Temple's bound by hand for the lowest S level of charges −2, −3, +10 with masses 5, 1, 45

Particles 1, 2 and 3 have charges −2, −3, +10 and masses 5, 1, 45, and move in continuous space. With ħ = 1,
H = p₁²/10 + p₂²/2 + p₃²/90 − 20/r₁ − 30/r₂ + 6/r₁₂,
where r₁ and r₂ are measured from particle 3 and p₃ = −p₁ − p₂.
The S sector has L = 0 and even parity. Its continuum starts at E∞ = −900, the 1s energy of the pair (1, 3), whose reduced mass is 4.5. Enclose its lowest level E₁ with a single exponential, relative to the binding energy B = E∞ − E₁.

Bounds are rounded outwards (lower ones down, upper ones up). Gaps and the final percentages come from the printed numbers.

Removing the recoil. Particle 3's kinetic energy and a share of particle 1's attraction form a hydrogenic problem, so p₃²/90 − 2/r₁ ≥ −45 × 2²/2. That leaves an atom with a fixed centre:
H ≥ H′ = p₁²/10 + p₂²/2 − 18/r₁ − 30/r₂ + 6/r₁₂ − 90

The next level. Removing the positive term 6/r₁₂ lowers the first levels to −1350 (1s1s), −1012.5 (1s2s) and −950 (1s3s). On 1s1s and 1s2s, r₁₂ has the matrix D ≈ [0.05339, −0.01796; −0.01796, 0.2009], and by Cauchy–Schwarz 1/r₁₂ is at least the operator that is D⁻¹ on them and 0 elsewhere (Bazley's projection). Adding 6D⁻¹ to their energies gives [−1234.1, 10.4; 10.4, −981.7], with eigenvalues −1234.5 and −981.3. 1s3s and the higher states stay put, so, rounding down, E₂ ≥ −982. With no level in between, (H − E₁)(H + 982) ≥ 0, which is Temple's E₁ ≥ ⟨H⟩ − σ²/(−982 − ⟨H⟩) for a state with ⟨H⟩ < −982 and variance σ².

An uncorrelated function. Take φ = exp(−89.5r₁ − 26.5r₂), with θᵢ the angle at particle i:
Hφ/φ ≈ −56203/45 − 1/(9r₁) − 131/(45r₂) + 6/r₁₂ − 52.71 cos θ₃.
Here ⟨1/r₁⟩ = 89.5, ⟨1/r₂⟩ = 26.5, ⟨1/r₁₂⟩ ≈ 24.05 and ⟨cos θ₃⟩ = 0, so ⟨H⟩ ≈ −1248.956 − 9.944 − 77.144 + 144.300 = −1191.744, which rounds up to −1191.74. Also ⟨1/r₁₂²⟩ ≈ 1046, ⟨1/r₁²⟩ = 16020.5, ⟨1/(r₁r₁₂)⟩ ≈ 2248, ⟨1/r₂²⟩ = 1404.5, ⟨1/(r₂r₁₂)⟩ ≈ 959.9, ⟨cos² θ₃⟩ = 1/3 and ⟨cos θ₃/r₁₂⟩ ≈ 3.604. The covariances of 1/r₁, 1/r₂, 1/r₁₂ and cos θ₃ are
[8010, 0, 95.5, 0; 0, 702, 323, 0; 95.5, 323, 468, 3.60; 0, 0, 3.60, 0.333].
Weighted by the coefficients in Hφ/φ, the diagonal gives 99 + 5949 + 16848 + 925 and the cross terms −13688, so σ² ≈ 10130. Subtracting 10130/209.74 gives −1240.1 ≤ E₁ ≤ −1191.74.

A correlated function. Take φ = exp(−90r₁ − 28r₂ + 2.75r₁₂):
Hφ/φ ≈ −1305.249 − 62/(45r₂) + 2.7/r₁₂ + 49.5 cos θ₁ + 77 cos θ₂ − 56 cos θ₃.
Here ⟨1/r₂⟩ ≈ 25.4861, ⟨1/r₁₂⟩ ≈ 22.8456, ⟨cos θ₁⟩ ≈ 0.284395, ⟨cos θ₂⟩ ≈ 0.914128 and ⟨cos θ₃⟩ ≈ −0.0279317, so ⟨H⟩ ≈ −1305.249 − 35.114 + 61.683 + 14.078 + 70.388 + 1.564 = −1192.65. The covariances of 1/r₂, 1/r₁₂, cos θ₁, cos θ₂ and cos θ₃ are
[663.6, 301.9, 3.354, −2.558, 0.07816; 301.9, 415.8, −0.5894, −1.894, 3.354; 3.354, −0.5894, 0.3088, −0.02105, −0.2817; −2.558, −1.894, −0.02105, 0.03743, −0.02842; 0.07816, 3.354, −0.2817, −0.02842, 0.3316].
Weighted by the coefficients in Hφ/φ, the diagonal gives 1260 + 3031 + 757 + 222 + 1040 and the cross terms −2462, so σ² ≈ 3848. Subtracting 3848/210.65 gives −1210.92 ≤ E₁ ≤ −1192.65.

For scale, a separate calculation with 91 Hylleraas terms gives −1194.2985 ≤ E₁ ≤ −1194.2950, whose upper end gives B ≈ 294. These are several choices of exp(−αr₁ − βr₂ + γr₁₂), some tuned on a coarse grid:
choice | α, β, γ | E₁ ≤ | σ² | E₁ ≥ | gap/B
hydrogenic | 90, 29.3478…, 0 | −1182.80 | 17972 | −1272.4 | 0.30
tuned for ⟨H⟩ at γ = 0 | 89, 24.5, 0 | −1193.31 | 11460 | −1247.6 | 0.18
tuned for Temple at γ = 0 | 89.5, 26.5, 0 | −1191.74 | 10130 | −1240.1 | 0.16
tuned for ⟨H⟩ | 89.5, 25.5, 0.9 | −1193.50 | 7526 | −1229.09 | 0.12
tuned for Temple | 90, 28, 2.75 | −1192.65 | 3848 | −1210.92 | 0.062
exact cusps | 90, 29.3478…, 5 | −1190.53 | 7283 | −1225.46 | 0.12

One more term, ψ = (1 + t f) exp(−90r₁ − 28r₂ + 2.75r₁₂), with t chosen for the lower bound:
f | t | E₁ ≤ | σ² | E₁ ≥ | gap/B
r₁₂² | −12 | −1190.68 | 3470 | −1207.31 | 0.057
r₁r₂ cos θ₃ | 44 | −1193.748 | 1845 | −1202.47 | 0.030
(r₁ − r₂)² | 4.1 | −1192.886 | 3675 | −1210.32 | 0.059
r₂² | 17 | −1192.06 | 3676.3 | −1209.57 | 0.060
The table leaves out f = r₁₂, r₁r₂, r₁, r₂ and (r₁₂ − r₂), each of which removes under 3% of the lower bound's error. For f = r₁r₂ cos θ₃, in Lehmann's form, E₁ ≥ −982 + ‖(H + 982)ψ‖²/⟨ψ|H + 982|ψ⟩ ≈ −982 − (48222 − 71.240t + 0.77082t²)/(210.65 + 0.040158t − 5.8643e-4t²), which at t = 44 is at least −1202.47.

Measured from −1194.2950, that function's upper bound is 0.19% of B higher and its lower bound 2.8% lower, against 53% without repulsion. Bazley's small matrix itself gives E₁ ≥ −1235, which is 14% lower.